Testing a local energy with a kink for a quartic potential on the line

(a) A particle on the line has H = −d²/dx² + V with V = x⁴/2 (ħ²/2m = 1). E₀ is its lowest energy. It is claimed that ξ = exp(2|x| − 15x²/8 + 7|x|³/30) has Hξ/ξ ≥ C = −13/50 for x ≠ 0, and hence that E₀ ≥ C. Check the argument and its conclusion.
(b) As in (a), with V = 2x⁴, ξ = exp(2|x| − 41x²/16 + 11|x|³/24) and C = 9/8.
(c) As in (a), with V = 9x⁴, ξ = exp(2|x| − 69x²/20 + |x|³) and C = 29/10.

Bounds are rounded outwards (lower ones down, upper ones up). Gaps and percentages come from the rounded numbers as printed.

(a) The ground state has no node, so work among even states. By symmetry all formulas are written for x > 0.

With W = −ξ′/ξ = −7x²/10 + 15x/4 − 2 and U = V + W′ − W²,
  W′ = 15/4 − 7x/5 and W² = 49x⁴/100 − 21x³/4 + 1349x²/80 − 15x + 4
  U = x⁴/100 + 21x³/4 − 1349x²/80 + 68x/5 − 1/4
  U + 13/50 = (x − 8/5)²(x²/100 + 2641x/500 + 1/256) + 1663x²/160000 + 4529x/50000 ≥ 0
so the premise is right. But W jumps from 2 to −2 at the origin, which adds −4δ(x) to U. The argument proves only H + 4δ(x) ≥ −13/50.

For real W(x), integrating ‖ψ′ + Wψ‖² by parts gives H = A†A + U, with A = d/dx + W and U = V + W′ − W² (W(0) = 0 leaves no boundary term). As A†A ≥ 0, E₀ ≥ inf U, and a number lies under U if the difference can be written with no negative term. With W = ax, U = x⁴/2 − a²x² + a, and inf U is largest near a = 0.793. For W = x,
  W′ = 1 and W² = x²
  U = x⁴/2 − x² + 1
  U − 1/2 = x⁴/2 − x² + 1/2 = (1/2)(x² − 1)² ≥ 0
so E₀ ≥ 1/2 = 0.5. That exceeds C, so the conclusion happens to be true.

Upper bound. The mean energy of any trial state is at least E₀. The state ψ = e^(−ax²/2) has ⟨xⁿ⁺²⟩/⟨xⁿ⟩ = (n + 1)/(2a), and kinetic energy a/2. So ⟨H⟩ = a/2 + 3/(8a²), which has a minimum near a = 1.14, and a = 5/4 gives E₀ ≤ 5/8 + 6/25 = 173/200 = 0.865.

A more flexible state does better. Take ψ = (1 + x²/2)φ with φ = e^(−7x²/8), so that ψ′/φ = −7x³/8 − 3x/4. Averaging over the normalized φ², ⟨xⁿ⁺²⟩/⟨xⁿ⟩ = 2(n + 1)/7, so ⟨x²⟩ = 2/7, ⟨x⁴⟩ = 12/49, ⟨x⁶⟩ = 120/343 and ⟨x⁸⟩ = 240/343. Then
  norm = ⟨x⁴/4 + x² + 1⟩ = 3/49 + 2/7 + 1 = 66/49
  kinetic = ⟨49x⁶/64 + 21x⁴/16 + 9x²/16⟩ = 15/56 + 9/28 + 9/56 = 3/4
  potential = ⟨x⁸/8 + x⁶/2 + x⁴/2⟩ = 30/343 + 60/343 + 6/49 = 132/343
and E₀ ≤ (3/4 + 132/343)/(66/49) = 519/616 < 0.8426.

So 0.5000 ≤ E₀ ≤ 0.8426, a gap of 41% of the zero-point energy. Numerically (uncertified) E₀ ≈ 0.84161. On the same scale the lower bound misses it by 41%, and the upper bounds 0.8650 and 0.8426 by 2.8% and 0.12%. C = −0.26 lies below the numerical E₀ by 131% of that scale.

(b) With W = −ξ′/ξ = −11x²/8 + 41x/8 − 2 and U = V + W′ − W²,
  W′ = 41/8 − 11x/4 and W² = 121x⁴/64 − 451x³/32 + 2033x²/64 − 41x/2 + 4
  U = 7x⁴/64 + 451x³/32 − 2033x²/64 + 71x/4 + 9/8
  U − 9/8 = 7x⁴/64 + 451x³/32 − 2033x²/64 + 71x/4 = x(x − 1)²(7x/64 + 11/48) + (169/12)x(x − 29/26)² ≥ 0
so the premise is right. But W jumps from 2 to −2 at the origin, which adds −4δ(x) to U. The argument proves only H + 4δ(x) ≥ 9/8.

With W = bx² + ax, U = (2 − b²)x⁴ − 2abx³ − a²x² + 2bx + a, and inf U is largest near a = 1.19 and b = 0.500. For W = 2x²/5 + 6x/5,
  W′ = 4x/5 + 6/5 and W² = 4x⁴/25 + 24x³/25 + 36x²/25
  U = 46x⁴/25 − 24x³/25 − 36x²/25 + 4x/5 + 6/5
  U − 183/160 = x(x − 3/4)²(46x/25 + 9/5) + (9/40)(x − 1/2)² + x/80 ≥ 0
so E₀ ≥ 183/160 > 1.1437. That exceeds C, so the conclusion happens to be true.

Upper bound. The state ψ = e^(−ax²/2) has ⟨xⁿ⁺²⟩/⟨xⁿ⟩ = (n + 1)/(2a), and kinetic energy a/2. So ⟨H⟩ = a/2 + 3/(2a²), which has a minimum near a = 1.82, and a = 2 gives E₀ ≤ 1 + 3/8 = 11/8 = 1.375.

A more flexible state does better. Take ψ = (1 + 2x²/3)φ with φ = e^(−4x²/3), so that ψ′/φ = −16x³/9 − 4x/3. Averaging over the normalized φ², ⟨xⁿ⁺²⟩/⟨xⁿ⟩ = 3(n + 1)/16, so ⟨x²⟩ = 3/16, ⟨x⁴⟩ = 27/256, ⟨x⁶⟩ = 405/4096 and ⟨x⁸⟩ = 8505/65536. Then
  norm = ⟨4x⁴/9 + 4x²/3 + 1⟩ = 3/64 + 1/4 + 1 = 83/64
  kinetic = ⟨256x⁶/81 + 128x⁴/27 + 16x²/9⟩ = 5/16 + 1/2 + 1/3 = 55/48
  potential = ⟨8x⁸/9 + 8x⁶/3 + 2x⁴⟩ = 945/8192 + 135/512 + 27/128 = 4833/8192
and E₀ ≤ (55/48 + 4833/8192)/(83/64) = 42659/31872 < 1.3385.

So 1.1437 ≤ E₀ ≤ 1.3385, a gap of 15% of the zero-point energy. Numerically (uncertified) E₀ ≈ 1.33597. On the same scale the lower bound misses it by 14%, and the upper bounds 1.3750 and 1.3385 by 2.9% and 0.19%. C = 1.125 lies below the numerical E₀ by 16% of that scale.

(c) With W = −ξ′/ξ = −3x² + 69x/10 − 2 and U = V + W′ − W²,
  W′ = 69/10 − 6x and W² = 9x⁴ − 207x³/5 + 5961x²/100 − 138x/5 + 4
  U = 207x³/5 − 5961x²/100 + 108x/5 + 29/10
  U − 29/10 = 207x³/5 − 5961x²/100 + 108x/5 = (207/5)x(x − 1987/2760)² + 26231x/184000 ≥ 0
so the premise is right. But W jumps from 2 to −2 at the origin, which adds −4δ(x) to U. The argument proves only H + 4δ(x) ≥ 29/10.

The state ψ = e^(−ax²/2) has ⟨xⁿ⁺²⟩/⟨xⁿ⟩ = (n + 1)/(2a), and kinetic energy a/2. So ⟨H⟩ = a/2 + 27/(4a²), which has a minimum near a = 3.00, and a = 3 gives E₀ ≤ 3/2 + 3/4 = 9/4 = 2.25. That is less than C, so the conclusion is false.

A valid lower bound. With W = bx² + ax, U = (9 − b²)x⁴ − 2abx³ − a²x² + 2bx + a, and inf U is largest near a = 1.97 and b = 1.06. For W = x² + 2x,
  W′ = 2x + 2 and W² = x⁴ + 4x³ + 4x²
  U = 8x⁴ − 4x³ − 4x² + 2x + 2
  U − 23/12 = 8x⁴ − 4x³ − 4x² + 2x + 1/12 = x(x − 5/8)²(8x + 6) + (3/8)(x − 11/24)² + 7/1536 ≥ 0
so E₀ ≥ 23/12 > 1.91.

So 1.91 ≤ E₀ ≤ 2.25, a gap of 15% of the zero-point energy. Numerically (uncertified) E₀ ≈ 2.206. On the same scale the lower bound misses it by 13%, and the upper by 2.0%. C = 2.9 lies above the numerical E₀ by 31% of that scale.